Sum-rule bounds on the π polarizability of NH₂CHCHCHCH₂

C₄H₇N is the planar all-trans zigzag NH₂–CH–CH–CH–CH₂, numbered 1 to 5 in that order. Its chain bonds lie in the yz plane at ±30° to +y, with the even atoms towards +z, and all its angles are 120°. It has N1–C2 = 1.37, C2–C3 = 1.36, C3–C4 = 1.45, C4–C5 = 1.35, N–H = 1.01 and C–H = 1.09 Å. Ĥ is the Coulomb Hamiltonian of 6 π electrons (32 more are frozen) in 5 orbitals: π₁² π₂² π₃² of Hartree–Fock (RHF) in cc-pVDZ, and the 2 virtual π combinations closest to the STO-3G space. Its rounded integrals define a finite-basis problem, not the continuum one. Energies are in Eh, with totals counted from E(RHF) = −209.964 Eh. The Fock levels are π₁ −0.503 (54% on N1), π₂ −0.397 (37% on C4), π₃ −0.260 (29% each on C3 and C5), π₄ 0.246 (35% on C2) and π₅ 0.403 (33% on C4). Percentages are uncertified weights of orbitals on atoms and, below, of vectors in excitations i → a of the RHF determinant (only the largest are listed).

ψ is the lowest of 50 ¹A′ states (in Cs). An excited state n, at ω above it, has strength s = |⟨n|Y|ψ⟩|², where Y sums the electrons' coordinates. Bound α_yy = 2Σs/ω, and likewise α_zz, in atomic units, from the sums m_k = Σsωᵏ, which are expectation values in ψ, and a sharp floor under ω. Bounds are rounded outwards. Widths are taken from the printed bounds; other table entries, intermediate steps and diagnostics use unrounded values.

Y takes ψ into 49 excited ¹A′ states, as 91% π₃ → π₄. The lowest (26% π₂ → π₄) has ω ≥ Δ = 0.334. Both ψ and Δ come from an untimed diagonalization, and are then verified. The sums are m₀ = 5.57916, m₁ = 1.98774, m₂ = 0.725530 and m₃ = 0.276845. Putting every ω at Δ gives Unsöld's α_yy ≤ 2m₀/Δ = 11.158/0.334 ≈ 33.5. The mean is a₁ = m₁/m₀ = 0.35628, so by convexity α_yy ≥ 11.158/0.35628 ≈ 31.31. With the variance b₁² = m₂/m₀ − a₁² ≈ 0.00311, the worst case is a 2×2 matrix with elements a₁, b₁ and a* that has one level at Δ. That needs a* = 0.334 + 0.00311/(0.35628 − 0.334) ≈ 0.47, so α_yy ≤ 11.158/(0.35628 − 0.00311/0.4735) ≈ 31.91. From m₃ the true element is a₂ ≈ 0.7020, and 11.158/(0.35628 − 0.00311/0.7020) ≈ 31.71 is a lower bound again. In general the sums through m_2k fix k Lanczos steps, and α_yy = 2m₀/(a₁ − b₁²/(a₂ − b₂²/…)). As the derivatives of 1/ω alternate in sign, this is too low when cut off after a_k (Gauss), and too high when closed by the a* that puts a pole at Δ (Radau):
k | a_k | b_k | a* | α_yy ≥ | ≤ | width/middle
1 | 0.3563 | 0.05575 | 0.4735 | 31.31 | 31.91 | 1.9%
2 | 0.7020 | 0.2646 | 0.6404 | 31.713 | 31.788 | 0.24%
3 | 1.119 | 0.3309 | 0.5629 | 31.7523 | 31.7616 | 0.029%

The 3 steps take 0.2 ms. At k = 2, Gauss puts the rounded strengths 5.445 at 0.348 and 0.135 at 0.711, and Radau 4.363 at 0.334, 1.188 at 0.424 and 0.028 at 0.941. The uncertified spectrum's main lines are 5.19 at 0.343 (86% π₃ → π₄), 0.164 at 0.467 (44% π₂ → π₄) and 0.145 at 0.561 (47% π₂ → π₅). Radau's pole at Δ gives 82% of its bound, but the real level only 0.34% of α_yy. The upper side has 41% of the unrounded slack. The oscillator strengths sum to 2m₁ = 3.98, against 6 active electrons.

Z takes ψ into 49 excited ¹A′ states, as 31% π₂ → π₅, 27% π₁ → π₅ and 17% π₃ → π₄. The lowest (26% π₂ → π₄) has ω ≥ Δ = 0.334. Here m₀ = 1.206, so α_zz ≤ 2.411/0.334 ≈ 7.22, and then:
k | a_k | b_k | a* | α_zz ≥ | ≤ | width/middle
1 | 0.5499 | 0.1102 | 0.3902 | 4.38 | 4.65 | 6.0%
2 | 0.5866 | 0.2767 | 0.7239 | 4.556 | 4.597 | 0.90%
3 | 1.093 | 0.3832 | 0.7320 | 4.5812 | 4.5877 | 0.14%

By each table's last row, the difference α_yy − α_zz lies in [27.1646, 27.1804], and its sign is settled at k = 1. At a frequency ν < 0.334, 2/ω becomes 1/(ω − ν) + 1/(ω + ν). At k = 3, the ν² coefficient of α_yy lies in [262.49, 263.46], and α_yy(ν) in:
ν | k = 1 | k = 2 | k = 3
0.1 | [33.99, 34.88] | [34.54, 34.69] | [34.616, 34.640]
0.2 | [45.7, 48.7] | [47.26, 48.00] | [47.54, 47.73]
0.3 | [107, 154] | [123, 147] | [128, 140]

Changing C2–C3 from 1.36 Å, with new orbitals:
C2–C3 | Δ | m₀ | a₁ | b₁ | α_yy at k = 1 | at k = 3
1.20 Å | 0.376 | 4.929 | 0.3961 | 0.0550 | [24.88, 25.26] | [25.1694, 25.1753]
1.50 Å | 0.292 | 6.165 | 0.3271 | 0.0680 | [37.6, 39.0] | [38.693, 38.718]
1.60 Å | 0.265 | 6.626 | 0.3075 | 0.0789 | [43.0, 45.4] | [44.919, 44.964]

So α_yy rises at each step from 1.20 Å to 1.60 Å.